Moment hierarchy for the spin-1/2 XY model in a field on the kagome lattice, h = 0.8

Spins 1/2 with Pauli matrices X, Y, Z sit on the infinite kagome lattice (3.6.3.6). Its 2D cell has three sites (A1 to A3), and A2(0,1) is A2 shifted by (0,1) cells. Each cell's six bonds are equivalent, with J = 1: A1–A2, A1–A2(0,1), A1–A3, A1–A3(−1,1), A2–A3, A2–A3(−1,0).
H = Σ J (XᵢXⱼ + YᵢYⱼ) − h Σ Zᵢ counts each bond once, with h = 0.8. Bound the ground-state energy per site, e.

Bounds and proved ranges are rounded outwards (lower ends down, upper ends up), and a tiny safety margin can shift even round values. Gaps and percentages come from the printed numbers.

Let t be the mean of ⟨XX + YY⟩ over the bonds and m that of ⟨Z⟩ over the sites. Then e = 2t − 0.8 m. Averaged over spin rotations about z, a bond has ⟨XX⟩ = ⟨YY⟩ = t/2. Squares give a first bound. Products are symmetrized, so that anticommuting strings cancel, and a string outside H is bounded by ±1.
Call A1 site 0 and A2, A3, A2(0,1), A3(−1,1) sites 1 to 4, with T₁ = X₀X₁+X₀X₂+X₀X₃+X₀X₄+Y₀Y₁+Y₀Y₂+Y₀Y₃+Y₀Y₄ and T₂ = Z₀. For V = −3.14 − 0.57 T₁ + T₂,
  0 ≤ V² = 9.8596 + 3.5796 T₁ − 6.28 T₂ + 0.3249 T₁² − 1.14 T₁T₂ + T₂².
On average T₁ = 4t, T₂ = m, T₁² ≤ 32 + 4t, T₁T₂ = 0 and T₂² = 1, so 15.618 t − 6.28 m ≥ −21.2564.
Multiplying by 0.1281 gives e ≥ −2.72295 + R, with the remainder R = −0.00067 t + 0.00447 m (rounded away from zero). Since t ≤ 2 and m ≥ −1, R ≥ −0.00581. So e ≥ −2.7288.

Any state bounds e from above. These repeat a unit along the given cell vectors, perhaps with commuting or disjoint gates on top, so that interval arithmetic can evaluate them on the infinite lattice.
optimized unit | repeated by | e ≤
three unentangled spins | (1,0) (0,1) | −1.16 + 10⁻⁶
three spins with 6 commuting gates exp(−iθSᶻSᶻ), one a bond, in local axes | (1,0) (0,1) | −1.2268
one 12-site cluster | (2,−2) (1,1) | −1.2596
one 13-site and one 11-site cluster joined by five 4-site gates | (2,−2) (1,3) | −1.2969

The matrix ⟨P†Q⟩ over any list of operators is positive semidefinite in every state. A ground state averaged over symmetries keeps its energy, so entries can be equated under translations and 12 point operations, and many vanish or coincide by spin symmetries and time reversal. Optimizing over the remaining entries, or moments, is a semidefinite program, whose dual certificate is verified in interval arithmetic. The list is centred on A1, with 1 included, and reach is the sum of an operator's sites' distances from the centre, in bonds. For example, with A1, A2, A3, A2(0,1) as sites 0 to 3, the matrix's real part includes
P \ Q | X₀ | X₁ | X₂ | iZ₀Y₂ | iZ₀Y₃
X₀ | 1 | (1/2)t | (1/2)t | (1/2)t | (1/2)t
X₁ | (1/2)t | 1 | (1/2)t | 0 | 0
X₂ | (1/2)t | (1/2)t | 1 | −⟨Z₀Z₂⟩ | 0
iZ₀Y₂ | (1/2)t | 0 | −⟨Z₀Z₂⟩ | 1 | ⟨Y₂Y₃⟩
iZ₀Y₃ | (1/2)t | 0 | 0 | ⟨Y₂Y₃⟩ | 1

rung | operators added (how many) | moments | e ≥ | relative gap to −1.2969 | uncertified t, m | seconds
1 | X, Y, Z to reach 1 (15); H's own bond strings to reach 1 (8) | 10 | −1.7168 | 32% | −0.76, 0.24 | <0.1
2 | X, Y, Z to reach 3 (81); H's own bond strings to reach 5 (68) | 155 | −1.6001 | 23% | −0.67, 0.33 | <0.1
3 | other Pauli strings on bonds to reach 3 (98) | 345 | −1.4409 | 11% | −0.61, 0.27 | 0.3
4 | products of spins two steps apart to reach 2 (108) | 673 | −1.4170 | 9.3% | −0.60, 0.27 | 0.7
5 | three-spin products to reach 2 (162) | 1076 | −1.3940 | 7.5% | −0.57, 0.31 | 2
6 | products of spins two steps apart to reach 4 (342); three-spin products to reach 3 (378) | 3481 | −1.3831 | 6.6% | −0.57, 0.31 | 22
Three-spin products live on connected triples.

Starting from rung 5's −1.3940, each group of operators is either dropped or extended by one shell, and the extensions' gains were used to choose rung 6:
operators | e ≥ if dropped | next reach (how many) | moments | e ≥ if extended
X, Y, Z | −1.3974 | 4 (135) | 1478 | −1.3939
H's own bond strings | −1.3989 | 6 (88) | 1226 | −1.3939
other Pauli strings on bonds | −1.4031 | 4 (126) | 1241 | −1.3932
products of spins two steps apart | −1.3993 | 3 (180) | 1432 | −1.3901
three-spin products | −1.4170 | 3 (378) | 1391 | −1.3884
Dropping three-spin products costs most, 0.023 or 24% of that rung's gap. Of the extensions that were run, that of three-spin products gains most, 0.0056 or 5.8% of that rung's gap. Adding other Pauli strings on bonds gained 0.1592 at first, but only 0.0091 of that is lost by dropping them now.

Rung 6 raises the −2.7288 worked out above to −1.3831, with a separate certificate that isn't printed. So −1.3831 ≤ e ≤ −1.2969, which is 0.1369 to 0.2231 below the unentangled state's −1.16. Diagonalizing 12 sites with periods (2,−2) (1,1) gives an uncertified −1.3634. Minimizing and maximizing a mean under rung 5 and e ≤ −1.2969 bounds it too.
symmetry-averaged mean | rung 6, uncertified | best trial state | proved range
t | −0.567 | −0.515 | −0.645 to −0.420
m | 0.312 | 0.333 | 0.009 to 0.570
XX on A1–A2(1,0) (2 steps) | 0.096 | not run | −0.259 to 0.471
XX on A1–A1(0,1) (2 steps) | 0.091 | not run | −0.260 to 0.470
XX on A1–A1(1,0) (3 steps) | −0.068 | not run | −0.648 to 0.592
XX on A1–A2(−1,0) (3 steps) | −0.018 | not run | −0.334 to 0.330
XX on A1–A1(1,1) (4 steps) | 0.041 | not run | not run

At other values of h, rung 5 and a state with commuting gates, its repeating unit and angles chosen afresh for each row, give these bounds, beside the rung's uncertified means:
h | e ≥ | e ≤ | relative gap | t | m | XX on A1–A2(1,0)
0.2 | −1.2943 | −1.1013 | 18% | −0.64 | 0.05 | 0.05
0.4 | −1.3111 | −1.1261 | 16% | −0.63 | 0.13 | 0.06
0.6 | −1.3434 | −1.1678 | 15% | −0.61 | 0.20 | 0.08
1 | −1.4649 | −1.3040 | 12% | −0.54 | 0.39 | 0.10
1.2 | −1.5485 | −1.4001 | 11% | −0.51 | 0.44 | 0.11
1.6 | −1.7529 | −1.6536 | 6.0% | −0.40 | 0.59 | 0.10